The anatomy of a DQG certificate for difluorovinylidene (C₂F₂) with C1–C2 at 2.3 Å, (6e, 6o)

The model geometry is planar C2v, with these bond lengths in Å: C1–F1, C1–F2 1.30; C1–C2 1.35. Angle: F1–C1–F2 114°. From there C1–C2 is set to 2.3 Å, the pieces moving rigidly. H is the Coulomb Hamiltonian of 6 electrons in the 6 natural orbitals of a ¹A₁ CASSCF/cc-pVDZ solution, with 12 inner orbitals (6 a₁, 1 a₂, 1 b₁, 4 b₂) kept full. This finite model is defined by its integrals in double precision, and its lower bounds say nothing about the continuum.

Orbitals (C2v labels; main atomic weights):
1 (a₁): C2 2s
2 (a₁): σ(C1–C2); C2 2p 35%, C1 2s 29%, C1 2p 28%
3 (b₁): π(C1–C2); C2 2p 66%, C1 2p 31%
4 (b₁): π*(C1–C2); C1 2p 58%, C2 2p 33%
5 (a₁): σ*(C1–C2); C2 2p 64%, C1 2s 19%
6 (b₂): C2 2p

The determinant Φ with occupations |222000⟩ lies at −274.1816 hartree. E is H's lowest singlet eigenvalue, in millihartree (mEh) from there, and −E will be called the correlation energy. Which spin and symmetry blocks of the D, Q and G conditions carry the lower bound, and which squares hold its slack?

Energy bounds are rounded outwards (lower ones down, upper ones up). The gaps and percentages that follow come from the printed numbers, except the channels' shares in Φ and Ψ, which are rounded to add up to 100%.

⟨H⟩ is linear in the one- and two-electron density matrices (the moments), so its minimum under conditions that every state obeys is a lower bound, here certified in interval arithmetic. The minimizing moments are called the optimum. With annihilators a, occupations n = a†a and their total N, ⟨B†B⟩ ≥ 0 for any linear combination B of monomials aa (D), a†a† (Q) or a†a (G). For aaa (T1) or a†aa (T2), the three-electron terms cancel in ⟨B†B + BB†⟩ ≥ 0. T2′ is ⟨B†B + CC†⟩ ≥ 0, where C is of type a†aa and B adds single annihilators to it. The moments are spin-invariant, and obey the sum rules ⟨X(N − 6)⟩ = ⟨XS_z⟩ = 0 for X = 1 or a†a. So the 6 electrons form 6 singlet and 9 triplet pairs, as do the 6 holes. The singlet operators are P(p,q) = (a_p↑a_q↓ + a_q↑a_p↓)/√2, P(p,p) = a_p↑a_p↓ and C(p,q) = (a†_p↑a_q↑ + a†_p↓a_q↓)/√2, and the triplets are represented by R(p,q) = a_p↑a_q↑ and M(p,q) = a†_p↑a_q↓. Each condition thus splits into a singlet and a triplet channel, which are matrices with a row for each operator.

Full CI (56 ¹A₁ functions) gives a state Ψ with the leading weights |222000⟩ 0.705, |220200⟩ 0.103, |211110⟩ 0.087, |202020⟩ 0.027, |200220⟩ 0.022, |022002⟩ 0.013 and occupations 1.949, 1.770, 1.615, 0.386, 0.227, 0.053. Ψ proves E ≤ −188.082 and is numerically exact, so a lower bound's gap to that is its own slack. DQG gives E ≥ −205.59 in 0.08 s, a gap of 17.508 mEh, or 9.3% of the correlation energy.

The multipliers found write H − L = Σ w B†B, with L the bound and w ≥ 0 in mEh, up to the sum rules and the spin average. So in Φ the squares add up to −L = 205.59 mEh. These are the largest, with the leading terms of each normalized B (all such details are uncertified).
block | terms of B that annihilate Φ | its other terms | w | ⟨B†B⟩ in Φ | product
G singlet A₁ | 0.56 C(2,5) − 0.44 C(3,4) − 0.35 C(6,6) + … | −0.31 C(4,3) − 0.26 C(1,1) + 0.23 C(2,2) + 0.22 C(5,2) + … | 848 | 0.14 | 119
Q singlet A₁ | 0.91 P†(1,1) − 0.27 P†(1,2) + … | 0.18 P†(6,6) + 0.11 P†(5,5) + 0.06 P†(4,4) | 650 | 0.047 | 30.6
D singlet A₁ | 0.75 P(4,4) − 0.56 P(3,4) + 0.18 P(2,5) + … | 0.28 P(3,3) + 0.09 P(2,2) + … | 173 | 0.086 | 14.9
Q singlet A₁ | 0.77 P†(2,2) + 0.47 P†(1,2) + 0.29 P†(2,5) + … | 0.21 P†(5,5) + 0.10 P†(4,4) + … | 167 | 0.057 | 9.52
That is 85% of the sum.

In Ψ they add up to the gap, and the bound would be exact if every B annihilated Ψ. These are the largest there.
block | terms of B that annihilate Φ | its other terms | w | ⟨B†B⟩ in Ψ | product
G singlet A₁ | 0.56 C(2,5) − 0.44 C(3,4) − 0.35 C(6,6) + … | −0.31 C(4,3) − 0.26 C(1,1) + 0.23 C(2,2) + 0.22 C(5,2) + … | 848 | 0.0032 | 2.71
G singlet B₁ | 0.57 C(2,3) − 0.43 C(3,5) + 0.40 C(4,5) + … | 0.05 C(4,2) + 0.03 C(4,1) + … | 39.2 | 0.045 | 1.76
G singlet B₁ | 0.62 C(1,3) + 0.50 C(1,4) − 0.45 C(3,5) + … | −0.07 C(5,3) + 0.03 C(4,1) + … | 62.1 | 0.026 | 1.61
Q singlet B₁ | 0.75 P†(2,4) − 0.52 P†(2,3) − 0.32 P†(1,3) + … | 0.25 P†(4,5) | 116 | 0.014 | 1.62
That is 44% of the sum.

Each channel's share of those two sums, over all its squares before rounding, and the bound without it:
channel | rows | in Φ | in Ψ | E ≥ without it | factor on the gap
D singlet | 21 | 12% | 6% | −213.5 | ×1.45
D triplet | 15 | < 1% | < 1% | −205.59 | ×1.00
Q singlet | 21 | 23% | 23% | −240.2 | ×2.98
Q triplet | 15 | < 1% | 2% | −205.71 | ×1.01
G singlet | 36 | 62% | 54% | −708 | ×29.7
G triplet | 36 | 3% | 15% | −225.6 | ×2.14

Without the G singlet, the optimum violates G, for example on orbitals 3 [π(C1–C2)], 4 [π*(C1–C2)] and 6 [C2 2p]. Take B₁ = a†₄↓a₃↓, B₂ = n₆↓ and B₃ = a†₃↑a₄↑.
rounded mean of | Ψ | optimum
B₁†B₁ = n₃↓(1−n₄↓) = n₃↓ − n₃↓n₄↓ | 0.785 | 0.490
B₂†B₂ = n₆↓ | 0.026 | 0.488
B₃†B₃ = (1−n₃↑)n₄↑ = n₄↑ − n₃↑n₄↑ | 0.171 | 0.376
B₁†B₂ = n₆↓a†₃↓a₄↓ | 0.000 | −0.220
B₁†B₃ = a†₃↓a₄↓a†₃↑a₄↑ = a†₃↑a†₃↓a₄↓a₄↑ | −0.302 | −0.365
B₂†B₃ = n₆↓a†₃↑a₄↑ | 0.000 | −0.239
For B = B₁ + B₂ + B₃, the last column gives ⟨B†B⟩ = 0.490 + 0.488 + 0.376 − 2×0.220 − 2×0.365 − 2×0.239 = −0.294, against 0.378 in Ψ.

Without the Q singlet, the optimum violates Q, for example on orbitals 1 [C2 2s], 5 [σ*(C1–C2)] and 6 [C2 2p]. Take B₁ = a†₆↑a†₆↓, B₂ = a†₅↑a†₅↓ and B₃ = a†₁↑a†₁↓.
rounded mean of | Ψ | optimum
B₁†B₁ = (1−n₆↑)(1−n₆↓) = 1 − n₆↑ − n₆↓ + n₆↑n₆↓ | 0.974 | 0.910
B₂†B₂ = (1−n₅↑)(1−n₅↓) = 1 − n₅↑ − n₅↓ + n₅↑n₅↓ | 0.836 | 0.838
B₃†B₃ = (1−n₁↑)(1−n₁↓) = 1 − n₁↑ − n₁↓ + n₁↑n₁↓ | 0.022 | 0.049
B₁†B₂ = a₆↓a₆↑a†₅↑a†₅↓ = a†₅↑a†₅↓a₆↓a₆↑ | 0.012 | 0.047
B₁†B₃ = a₆↓a₆↑a†₁↑a†₁↓ = a†₁↑a†₁↓a₆↓a₆↑ | −0.136 | −0.204
B₂†B₃ = a₅↓a₅↑a†₁↑a†₁↓ = a†₁↑a†₁↓a₅↓a₅↑ | −0.043 | −0.173
For B = B₁ + B₂ + 4B₃, the last column gives ⟨B†B⟩ = 0.910 + 0.838 + 16×0.049 + 2×0.047 − 8×0.204 − 8×0.173 = −0.390, against 0.754 in Ψ.

Without the G triplet, the optimum violates G, for example on orbital 1 [C2 2s]. For B = a†₁↑a₁↓, B†B = (1−n₁↑)n₁↓ = n₁↓ − n₁↑n₁↓ has the mean 0.004 in Ψ, but −0.050 in that optimum.

Without the D singlet, the optimum violates D, for example on orbitals 3 [π(C1–C2)], 4 [π*(C1–C2)] and 6 [C2 2p]. Take B₁ = a₃↓a₃↑, B₂ = a₄↓a₄↑ and B₃ = a₆↓a₆↑.
rounded mean of | Ψ | optimum
B₁†B₁ = n₃↑n₃↓ | 0.758 | 0.674
B₂†B₂ = n₄↑n₄↓ | 0.143 | 0.107
B₃†B₃ = n₆↑n₆↓ | 0.026 | 0.026
B₁†B₂ = a†₃↑a†₃↓a₄↓a₄↑ | −0.302 | −0.273
B₁†B₃ = a†₃↑a†₃↓a₆↓a₆↑ | −0.022 | −0.154
B₂†B₃ = a†₄↑a†₄↓a₆↓a₆↑ | 0.009 | −0.056
For B = B₁ + 2B₂ + 2B₃, the last column gives ⟨B†B⟩ = 0.674 + 4×0.107 + 4×0.026 − 4×0.273 − 4×0.154 − 8×0.056 = −0.950, against 0.210 in Ψ.

Dropping a single symmetry block of G gives these lower bounds, and factors on the gap.
symmetry | rows | singlet | triplet
A₁ | 14 | −703 (×29.4) | −225.3 (×2.13)
A₂ | 4 | −205.59 (×1.00) | −205.60 (×1.00)
B₁ | 12 | −210.5 (×1.28) | −205.83 (×1.01)
B₂ | 6 | −206.18 (×1.03) | −205.59 (×1.00)

Adding three-index channels to DQG, one at a time:
added | rows | E ≥ | gap closed | seconds
T1 doublet | 70 | −193.74 | 68% | 0.1
T1 quartet | 20 | −205.12 | 2.7% | 0.09
T2′ doublet | 222 | −189.626 | 91% | 0.3
T2′ quartet | 90 | −194.48 | 63% | 0.1
all four | 402 | −189.585 | 91% | 0.5